Ground-state phase diagram of the Ising model on the Cairo pentagonal lattice

The infinite Cairo pentagonal lattice has sites (0,0), (4,4) of type A and (1,−3), (−3,−1), (3,1), (−1,3) of type B, repeated with periods (8,0) and (0,8), with metric R² = x² + y². Each site has a spin σ = ±1, and H = Σ J σᵢσⱼ, counting each pair once, with couplings labelled by symmetry class.

class | R² | example | pairs per site
1 | 8 | (5,−1) to (3,1), B–B | 1/3
2 | 10 | (0,0) to (3,1), A–B | 4/3
5 | 32 | (0,0) to (4,4), A–A | 2/3
6 | 40 | (−3,−1) to (3,1), B–B | 2/3

Bound the ground-state energy per site, E₀, for all real J₁, J₂, J₅ and J₆.

With spatial averages C = ⟨σᵢσⱼ⟩, the energy per site is E = (1/3)J₁C₁ + (4/3)J₂C₂ + (2/3)J₅C₅ + (2/3)J₆C₆. An inequality that holds in every state of a small cluster can be averaged over all the cluster's symmetry images. That makes it a linear constraint on these moments in any configuration, periodic or not. Below, a, b, c, … are the values on a cluster's sites, in order, and brackets give the classes of their pairs.

On the straight row a (−3,−1), b (0,0), c (3,1) [ab, bc in class 2; ac in 6], ⟨(a−b+c)²⟩ = 3 − 4C₂ + 2C₆ ≥ 1, as the sum is odd, so L₁ = 1 − 2C₂ + C₆ ≥ 0.
On the triangle a (0,0), b (3,1), c (4,4) [ab, bc in 2; ac in 5], (a−b+c)² ≥ 1 gives L₂ = 1 − 2C₂ + C₅ ≥ 0.
On the sites of L₁, (a+b+c)² ≥ 1 gives L₃ = 1 + 2C₂ + C₆ ≥ 0.
On the sites of L₂, (a+b+c)² ≥ 1 gives L₄ = 1 + 2C₂ + C₅ ≥ 0.
On a (0,0), b (−1,3), c (1,5), d (4,4) [bc in 1; ab, cd in 2; da in 5], one of a = b, b ≠ c, c = d, d = a must fail. Their failure rates obey 2(1 − C₂)/2 + (1 + C₁)/2 + (1 − C₅)/2 ≥ 1, or L₅ = 2 + C₁ − 2C₂ − C₅ ≥ 0.
On a (4,4), b (0,0), c (−1,3), d (1,5) [cd in 1; bc, da in 2; ab in 5], one of a = b, b ≠ c, c ≠ d, d ≠ a must fail. Their failure rates obey (1 − C₅)/2 + 2(1 + C₂)/2 + (1 + C₁)/2 ≥ 1, or L₆ = 2 + C₁ + 2C₂ − C₅ ≥ 0.

These, with the obvious 1 + C₁ ≥ 0, 1 − C₁ ≥ 0, 1 − C₅ ≥ 0 and 1 − C₆ ≥ 0, enclose a polytope with 13 vertices. As E is linear, its least value at a vertex bounds E₀ from below.

vertex | k with Lₖ = 0 | C₁ | C₂ | C₅ | C₆ | E
I | 1, 2, 5 | 1 | 1 | 1 | 1 | (J₁ + 4J₂ + 2J₅ + 2J₆)/3
II | 2, 4 | 1 | 0 | −1 | 1 | (J₁ − 2J₅ + 2J₆)/3
III | 3, 4, 6 | 1 | −1 | 1 | 1 | (J₁ − 4J₂ + 2J₅ + 2J₆)/3
IV | 1, 3, 5, 6 | −1 | 0 | 1 | −1 | (2J₅ − J₁ − 2J₆)/3
V | 1, 2, 3, 4 | −1 | 0 | −1 | −1 | (−J₁ − 2J₅ − 2J₆)/3
VI | 1, 3 | 1 | 0 | 1 | −1 | (J₁ + 2J₅ − 2J₆)/3
VII | 1, 2, 3, 4 | 1 | 0 | −1 | −1 | (J₁ − 2J₅ − 2J₆)/3
VIII | 2, 5 | −1 | 1/2 | 0 | 1 | (2J₂ + 2J₆ − J₁)/3
IX | 1, 2, 5 | −1 | 1/2 | 0 | 0 | (2J₂ − J₁)/3
X | 5, 6 | −1 | 0 | 1 | 1 | (2J₅ + 2J₆ − J₁)/3
XI | 2, 4 | −1 | 0 | −1 | 1 | (2J₆ − J₁ − 2J₅)/3
XII | 4, 6 | −1 | −1/2 | 0 | 1 | (2J₆ − J₁ − 2J₂)/3
XIII | 3, 4, 6 | −1 | −1/2 | 0 | 0 | (−J₁ − 2J₂)/3

Periodic structures realize these:
I: σ = +1 everywhere.
II: σ = +1 only where x ≡ 0 mod 8 (6-site cell).
III: σ = −1 on type A and σ = +1 on type B.
IV: σ = +1 only where y ≡ 1 mod 4 (6-site cell).
V: σ = −1 only where x ≡ 1, 3, 4 mod 8 (6-site cell).
VI: σ = +1 only where x + y ≡ 2, 4, 6 mod 16 (12-site cell).
VII: σ = −1 only at (5,−1), (3,1), (−1,3), (−4,4), (4,4), (1,5), with periods (8,8), (8,−8) (12-site cell).
VIII: σ = −1 only where x + 3y ≡ 0, 6, 10 mod 16 (12-site cell).
IX: σ = −1 only at (−3,−1), (0,0), (3,1), (−1,3), (7,3), (4,4), with periods (8,8), (8,−8) (12-site cell).
X: σ = −1 only at (−3,−1), (3,1), (7,3), (1,5), with periods (8,8), (8,−8) (12-site cell).
XI: σ = −1 only at (1,−3), (−3,−1), (0,0), (3,1), (−1,3), (0,8), with periods (8,8), (8,−8) (12-site cell).
XII: σ = −1 only where x − 3y ≡ 0, 2, 14 mod 16 (12-site cell).
XIII: σ = −1 only at (5,−1), (0,0), (−5,1), (−1,3), (7,3), (4,4), with periods (8,8), (8,−8) (12-site cell).

As all 13 are realized, the bound is always exact. A realized vertex is a ground state wherever no adjacent vertex (in brackets) is lower, for example:
XI: J₁ ≥ 0 (II), J₆ ≤ 0 (V), J₂ + J₅ ≥ 0 (VIII), J₅ ≥ J₂ (XII).
XII: J₁ + J₅ ≥ J₂ (III), J₂ + J₅ ≥ 0 (X), J₂ ≥ J₅ (XI), J₆ ≤ 0 (XIII).
XIII: J₁ + J₅ + J₆ ≥ J₂ (III), J₂ + J₅ ≥ J₆ (IV), J₂ ≥ J₅ + J₆ (V), J₆ ≥ 0 (XII).

The last table starts from the box in which each moment has its own range, and admits the Lₖ by cluster size. It counts the region's vertices and those that a structure realizes. The searches whose results were kept took 0.4 s.

inequalities | vertices | realized | relative volume
none | 16 | 2 | 3.31
up to 3 sites | 10 | 8 | 1.10
up to 4 sites | 13 | 13 | 1.00